A Schur complement for the transverse-field Ising model on a graph of six sites and eight bonds

The bonds ⟨ij⟩ are 1–2, 1–3, 2–4, 2–5, 3–4, 3–5, 4–6, 5–6. With Pauli matrices, H = Σ J ZᵢZⱼ − Σ h Xᵢ. Enclose the lowest eigenvalue E₀ for
  (a) J = −1 on 1–2, 1–3, 4–6, 5–6 and −3 elsewhere; h = 1
  (b) J = −1 on 1–2, 1–3, 4–6, 5–6 and −2 elsewhere; h = 2

Bounds, including intermediate ones, are rounded outwards (lower ones down, upper ones up). Percentages come from the rounded numbers as printed.

(a) No off-diagonal element is positive, so by Perron–Frobenius some ground state is nonnegative and has every symmetry. Up to the site permutations (1 6)(2 4 3 5) and (2 3), and flipping all spins, the amplitudes (with their weights) are ψ₁ on ↑↑↑↑↑↑ (2), ψ₂ on ↓↑↑↑↑↑ (4), ψ₃ on ↑↓↑↑↑↑ (8), ψ₄ on ↓↓↑↑↑↑ (8), ψ₅ on ↓↑↑↓↑↑ (8), ψ₆ on ↓↑↑↑↑↓ (2), ψ₇ on ↑↓↓↑↑↑ (4), ψ₈ on ↑↓↑↓↑↑ (8), ψ₉ on ↓↓↓↑↑↑ (2), ψ₁₀ on ↓↓↑↓↑↑ (8), ψ₁₁ on ↓↓↑↑↑↓ (8), ψ₁₂ on ↓↑↑↓↓↑ (2). The weight w counts the configurations that share an amplitude. H is symmetric for the squared norm Σ wψ², and ⟨H⟩ = Σ wψ(Hψ)/Σ wψ². On the amplitudes, H acts as
  (Hψ)₁ = −16ψ₁ − 2ψ₂ − 4ψ₃
  (Hψ)₂ = −ψ₁ − 12ψ₂ − 2ψ₄ − 2ψ₅ − ψ₆
  (Hψ)₃ = −ψ₁ − 2ψ₃ − ψ₄ − ψ₅ − ψ₇ − 2ψ₈
  (Hψ)₄ = −ψ₂ − ψ₃ − 2ψ₄ − ψ₉ − 2ψ₁₀ − ψ₁₁
  (Hψ)₅ = −ψ₂ − ψ₃ + 2ψ₅ − 2ψ₁₀ − ψ₁₁ − ψ₁₂
  (Hψ)₆ = −2ψ₂ − 8ψ₆ − 4ψ₁₁
  (Hψ)₇ = −2ψ₃ + 12ψ₇ − ψ₉ − 2ψ₁₁ − ψ₁₂
  (Hψ)₈ = −2ψ₃ − 2ψ₁₀ − 2ψ₁₁
  (Hψ)₉ = −4ψ₄ − 2ψ₇ + 8ψ₉
  (Hψ)₁₀ = −2ψ₄ − 2ψ₅ − 2ψ₈
  (Hψ)₁₁ = −ψ₄ − ψ₅ − ψ₆ − ψ₇ − 2ψ₈ + 2ψ₁₁
  (Hψ)₁₂ = −4ψ₅ − 2ψ₇ + 16ψ₁₂

Single out ψ₁, which has the lowest diagonal entry. Call its index a, and write Hₐₖ for the coefficient of ψₖ in (Hψ)ₐ. The block Q of the other amplitudes has no positive off-diagonal element. So for any positive vector u, it exceeds the diagonal matrix of the ratios dₖ = (Qu)ₖ/uₖ by a sum of squares. Eliminating those amplitudes then proves H ≥ E, if E is below every dₖ and Σₖ HₐₖHₖₐ/(dₖ − E) ≤ Hₐₐ − E. With u = (3, 1, 1, 1, 2, 1, 1, 1, 1, 1, 1) the ratios are −14, −7, −10, −6, −13, 6, −6, 2, −6, −5, 10, and E = −17.06 passes:
  2/(−14 + 17.06) + 4/(−7 + 17.06) ≤ 1.0513 ≤ −16 + 17.06 = 1.06.

With u = (10, 3, 2, 1, 3, 1, 1, 1, 1, 1, 1) the ratios are −129/10, −4, −21/2, −15, −16, 2, −10, −2, −8, −7, 10, and E = −16.83 passes:
  2/(−129/10 + 16.83) + 4/(−4 + 16.83) ≤ 0.8207 ≤ −16 + 16.83 = 0.83.

For an upper bound, ψ = (30, 7, 2, 1, 1, 2, 0, 0, 0, 0, 0, 0) has Hψ = (−502, −120, −36, −11, −7, −30, −4, −4, −4, −4, −4, −4) and ⟨H⟩ = (−30120 − 3360 − 576 − 88 − 56 − 120)/(1800 + 196 + 32 + 8 + 8 + 8) = −2860/171 ≤ −16.7251. Second-order perturbation theory, Hₐₐ − Σₖ HₐₖHₖₐ/(Hₖₖ − Hₐₐ), gives −16 − 1/2 − 2/7 ≈ −16.786, within the bounds.

Hence −16.83 ≤ E₀ ≤ −16.7251, a gap of 14% of the trial energy's depth below the best unsymmetrized configuration (at −16). Numerically (uncertified) E₀ ≈ −16.7664, so the lower bound has 61% of the slack.

(b) Now
  (Hψ)₁ = −12ψ₁ − 4ψ₂ − 8ψ₃
  (Hψ)₂ = −2ψ₁ − 8ψ₂ − 4ψ₄ − 4ψ₅ − 2ψ₆
  (Hψ)₃ = −2ψ₁ − 2ψ₃ − 2ψ₄ − 2ψ₅ − 2ψ₇ − 4ψ₈
  (Hψ)₄ = −2ψ₂ − 2ψ₃ − 2ψ₄ − 2ψ₉ − 4ψ₁₀ − 2ψ₁₁
  (Hψ)₅ = −2ψ₂ − 2ψ₃ + 2ψ₅ − 4ψ₁₀ − 2ψ₁₁ − 2ψ₁₂
  (Hψ)₆ = −4ψ₂ − 4ψ₆ − 8ψ₁₁
  (Hψ)₇ = −4ψ₃ + 8ψ₇ − 2ψ₉ − 4ψ₁₁ − 2ψ₁₂
  (Hψ)₈ = −4ψ₃ − 4ψ₁₀ − 4ψ₁₁
  (Hψ)₉ = −8ψ₄ − 4ψ₇ + 4ψ₉
  (Hψ)₁₀ = −4ψ₄ − 4ψ₅ − 4ψ₈
  (Hψ)₁₁ = −2ψ₄ − 2ψ₅ − 2ψ₆ − 2ψ₇ − 4ψ₈ + 2ψ₁₁
  (Hψ)₁₂ = −8ψ₅ − 4ψ₇ + 12ψ₁₂

Single out ψ₁. With u = (6, 3, 3, 2, 4, 2, 2, 2, 2, 2, 1) the ratios are −38/3, −28/3, −40/3, −14, −14, −5, −14, −12, −14, −13, −12, and E = −16.43 passes:
  8/(−38/3 + 16.43) + 16/(−28/3 + 16.43) ≤ 4.3804 ≤ −12 + 16.43 = 4.43.

With u = (18, 9, 7, 5, 9, 3, 5, 4, 5, 4, 2) the ratios are −35/3, −68/9, −104/7, −76/5, −140/9, −40/3, −72/5, −13, −68/5, −15, −14, and E = −15.85 passes:
  8/(−35/3 + 15.85) + 16/(−68/9 + 15.85) ≤ 3.8414 ≤ −12 + 15.85 = 3.85.

For an upper bound, ψ = (27, 12, 6, 4, 3, 6, 2, 3, 2, 3, 2, 1) has Hψ = (−420, −190, −96, −64, −48, −88, −22, −44, −32, −40, −38, −20) and ⟨H⟩ = (−22680 − 9120 − 4608 − 2048 − 1152 − 1056 − 176 − 1056 − 128 − 960 − 608 − 40)/(1458 + 576 + 288 + 128 + 72 + 72 + 16 + 72 + 8 + 72 + 32 + 2) = −3636/233 ≤ −15.6051. Second-order perturbation theory gives −12 − 2 − 8/5 = −15.6, provably too high.

Hence −15.85 ≤ E₀ ≤ −15.6051, a gap of 6.8% of the trial energy's depth below the best unsymmetrized configuration (at −12). Numerically E₀ ≈ −15.6291, so the lower bound has 90% of the slack.